Two-mode Dicke model of 50 qubits with a diamagnetic term

N = 50 qubits with Pauli matrices X, Y, Z couple to two untruncated modes through q = a + a†, q′ = b + b† and y = ΣXᵢ/√N. In units of a's quantum,
H = a†a + 4b†b + ΣZᵢ + 0.1q² + 0.3qy + 0.2q′y.
Enclose the ground energy E over all spin sectors, and ⟨q²⟩.

Bounds and percentage ranges are rounded outwards (lower ends down, upper ends up), and product states' energies are rounded up. Gaps and percentage errors come from the printed numbers.

With |A|² = A†A, a†a = |a − a†|²/4 + q²/4 − 1/2, so the commuting coordinates x = (q, q′, y) have the potential xᵀKx/4, with K = [1.4, 0, 0.6; 0, 4, 0.4; 0.6, 0.4, 0]. The qubits' splitting is Δ = 2. If their total spin were an oscillator (Holstein–Primakoff), the squared frequencies would be the eigenvalues of diag(1, 4, 2)(K + diag(0, 0, 2)), so z³ − 21.4z² + 90z − 76.288 = 0 and z ≈ 1.14, 4.15, 16.1. The unrounded roots estimate E as (Σ√z − 7)/2 − 50 ≈ −49.9404293. A product state with ⟨X⟩ = 0, and each mode in its best Gaussian state, gives E ≤ −49.908392. Ritz's method on 19065 permutation-symmetric states about it gives E ≤ −49.940404, a gain of C ≈ 0.0320.

From below, subtract |A|²/4 for one operator A on each mode and each qubit, as if the ground state were a Gaussian in x.
For a: A = (a − a†) + 1.151q − 0.005q′ + 0.193y. Its commutator leaves (1.151 − 1)/2 = 0.0755.
For b: A = 2(b − b†) − 0.01q + 1.997q′ + 0.134y. Its commutator leaves (3.994 − 4)/2 = −0.003.
For a qubit: A = −icY + 1.415(X − y/√50) + (0.272q + 0.095q′ + 1.395y)/√50. Its own X has the weight 1.415 + (1.395 − 1.415)/50 = 1.4146, so c = 2/1.4146 ≈ 1.41382723 makes the commutator supply Z. In the sum over the group, Σ(X − y/√N)² = N − y² and its cross terms cancel, so the group costs 50(c² + 1.415²)/4 ≤ 50.014156.
Let W's rows be the linear forms in x that end each A. What is left of K is
K + diag(0, 0, 1.415²) − WᵀW = [0.001115, −0.000115, −0.000243; −0.000115, 0.002941, 0.000842; −0.000243, 0.000842, 0.000995].
That is positive semidefinite, with the nonzero pivots 0.0011, 0.0029, 7.1e-4, so E ≥ 0.0755 − 0.003 − 50.014156 = −49.941656.

With more digits, and with parts of W left out:
restriction | lower bound | gap/C | time
no x in the modes' A (adiabatic) | −52.501 | 80 | 40 ms
W diagonal | −50.444 | 16 | 20 ms
no q or q′ in the qubits' A | −49.986 | 1.4 | 20 ms
no y in the modes' A | −49.969 | 0.89 | 20 ms
no restriction | −49.940414 | 3.1e-4 | 10 ms
The oscillator estimate is too low by 0.047% to 0.080% of C.

Re-optimized squares give H + 0.002q² ≥ −49.938621 and H − 0.002q² ≥ −49.942213. Subtracting E ≤ −49.940404 and dividing shows 0.8915 ≤ ⟨q²⟩ ≤ 0.9045 in the ground state, where a's vacuum has 1.

With one thing changed, and C taken afresh in each row:
change | product state's energy (⟨X⟩ = 0) | oscillator estimate | E | gap/C
mode–qubit couplings × 0.25 | −49.9083920 | −49.9103075 | [−49.9103081, −49.9103074] | 3.7e-4
× 0.5 | −49.9083920 | −49.9161192 | [−49.9161190, −49.9161178] | 1.6e-4
× 0.75 | −49.9083920 | −49.9260330 | [−49.9260290, −49.9260259] | 1.8e-4
× 1.5 | −49.908392 | −49.985563 | [−49.985453, −49.985392] | 7.9e-4
× 2 | −49.90839 | −50.06357 | [−50.06297, −50.06257] | 0.0026
each N × 4 | −199.9083920 | −199.9404293 | [−199.9404311, −199.9404231] | 2.5e-4
each N × 20 | −999.908392 | −999.940429 | [−999.940461, −999.940428] | 0.0010